A Delsarte–Yudin test of the cross-polytope in 8 dimensions as a ground state of 1/(r² + 2) on S⁷

N = 16 classical particles lie on the unit sphere in ℝ⁸, and r is the chord between two. The energy E sums 1/(r² + 2) over all 120 pairs, and E₀ is its minimum. The candidate is the vectors in ℝ⁸ with 1 entry ±1 and any others 0, normalized.

Bounds are rounded outwards (lower ones down, upper ones up).

A vector that shares j nonzero positions with a given one, i of them with the opposite sign, can be chosen in C(1, j) C(j, i) C(7, 1 − j) 2^(1 − j) ways, and the inner product is j − 2i.

With t = x·y = 1 − r²/2, a pair has f(t) = 1/(4 − 2t). The zonal polynomials of S⁷ are P₁ = t, P₂ = (8t² − 1)/7, P₃ = (10t³ − 3t)/7, P₄ = (40t⁴ − 20t² + 1)/21, … Decimals are calculated from unrounded values, and then rounded.
t | partners n | f | P₂ | P₃ | P₄
−1 | 1 | 1/6 | 1 | −1 | 1
0 | 14 | 1/4 | −1/7 | 0 | 1/21
So E/N = ½ Σ n f = 11/6. The candidate's structure factors S_k = 1 + Σ n P_k are S₁ = 0, S₂ = 0, S₃ = 0, S₄ = 8/3, so it's a 3-design. Any configuration's S_k are sums of squares, and for h = Σ c_k P_k,
2E/N = 16c₀ − h(1) + Σ n (f − h) + Σ_(k≥1) c_k S_k.
A bound needs h ≤ f and c₁, c₂, … ≥ 0.

Equality needs h to touch f at each of the candidate's values of t, tangentially except at −1. That takes degree 2, which the design's strength covers. The divided differences of f at −1, 0, 0 are
order 0: 1/6, 1/4, 1/4
order 1: 1/12, 1/8
order 2: 1/24
Newton's products expand as
t + 1 = 1 + P₁
(t + 1)t = 1/8 + P₁ + (7/8) P₂
So h = 49/192 + (1/8) P₁ + (7/192) P₂. The slack f − h = (1/24)(t + 1)t²/(2 − t) is nonnegative on [−1, 1).

Hence E₀/N ≥ (16c₀ − h(1))/2 = (16 × 49/192 − 5/12)/2. Both slack sums vanish exactly on the candidate, so it is a ground state, and 1.833333 ≤ E₀/N ≤ 1.833334. Newton's products have no negative coefficient on P₁, P₂, …, so the proof works for every f with nonnegative derivatives: the candidate is universally optimal in Cohn and Kumar's sense.

Lower degrees give 1.814 (degree 1, contacts at −0.067).